Four-photon Rabi model with a Kerr term: can a converged truncation be trusted?

A doublet (σz = ±1, σ₊ = σ₋† = |↑⟩⟨↓|) couples to an untruncated oscillator a. In units of a's quantum,
H = a†a + σz + 0.006a†²a² + 0.004(a⁴ + a†⁴)(σ₊ + σ₋).
Among the states that H connects to |2,↓⟩ (two quanta), the lowest level seems to settle when a few are kept. Is that plateau the sector's ground energy?

Bounds are rounded outwards (lower ones down, upper ones up).

a⁴σ₊ annihilates |2,↓⟩, and a†⁴σ₊ and a†⁴σ₋ alternately generate |2,↓⟩, |6,↑⟩, |10,↓⟩, |14,↑⟩, |18,↓⟩, …. In this chain d(n) = ⟨n|H|n⟩ and β(n) = ⟨n−1|H|n⟩², counting sites from 0.
|8j+2,↓⟩: d(2j) = (8j+2) − 1 + 0.006(8j+2)(8j+1) = 0.384j² + 8.144j + 1.012, β(2j) = 0.000016(8j+2)(8j+1)(8j)(8j−1).
|8j+6,↑⟩: d(2j+1) = (8j+6) + 1 + 0.006(8j+6)(8j+5) = 0.384j² + 8.528j + 7.18, β(2j+1) = 0.000016(8j+6)(8j+5)(8j+4)(8j+3).
Thus d = 1.012, 7.18, 9.54, 16.092, 18.836, 25.772, 28.9, 36.22, … and β = 0, 0.00576, 0.08064, 0.384384, 1.17504, 2.80896, 5.7408, 10.52352, ….

Cut after sites 1, 2, 3, 4, 6 and 8, the chain gives the upper bounds 1.01106629, 1.01106486, 1.01106486, 1.01106486, 1.01106486 and 1.01106486.

Further along, a flat wave of alternating sign has about this energy:
n | (d(n) + d(n+1))/2 | β(n+1) | β(n+2) | mean d minus both √β
2 | 12.816 | 0.384384 | 1.17504 | 11.1
4 | 22.304 | 2.80896 | 5.7408 | 18.2
10 | 55.376 | 62.66304 | 88.4352 | 38.1
20 | 125.856 | 815.44512 | 981.19296 | 66.0
40 | 324.416 | 11715.03168 | 12896.78208 | 103
100 | 1380.896 | 428338.83456 | 445534.89024 | 58.9
200 | 4677.696 | 6702278.94336 | 6836572.41984 | −526
400 | 17031.296 | 106042131.00096 | 107103539.63904 | −3615
1000 | 100172.096 | 4114462485.89376 | 4130926490.57664 | −28244

Far out, d grows as 0.384j² and √β as 0.256j². Put the amplitudes 1, −1, … on the 6 sites from n = 2j, which have five links between them. The energy is (Σd − 2Σ√β)/6:
j | Σd | Σ√β ≥ | energy ≤
20 | 2092.512 | 595.73 | 150.2
100 | 28580.832 | 13203.73 | 362.3
200 | 103163.232 | 52003.73 | −140.7
400 | 390568.032 | 206403.73 | −3706.5
2000 | 9325326.432 | 5128003.73 | −155113.5
Its leading term is (0.384 − 10·0.256/6)j² ≈ −0.0427j², which tends to −∞. So H has no lower bound in this sector, and 1.01106486 is not a ground-state energy.

Longer cuts give 1.01106486 after site 90, −57.68 after site 150 and −1468 after site 300.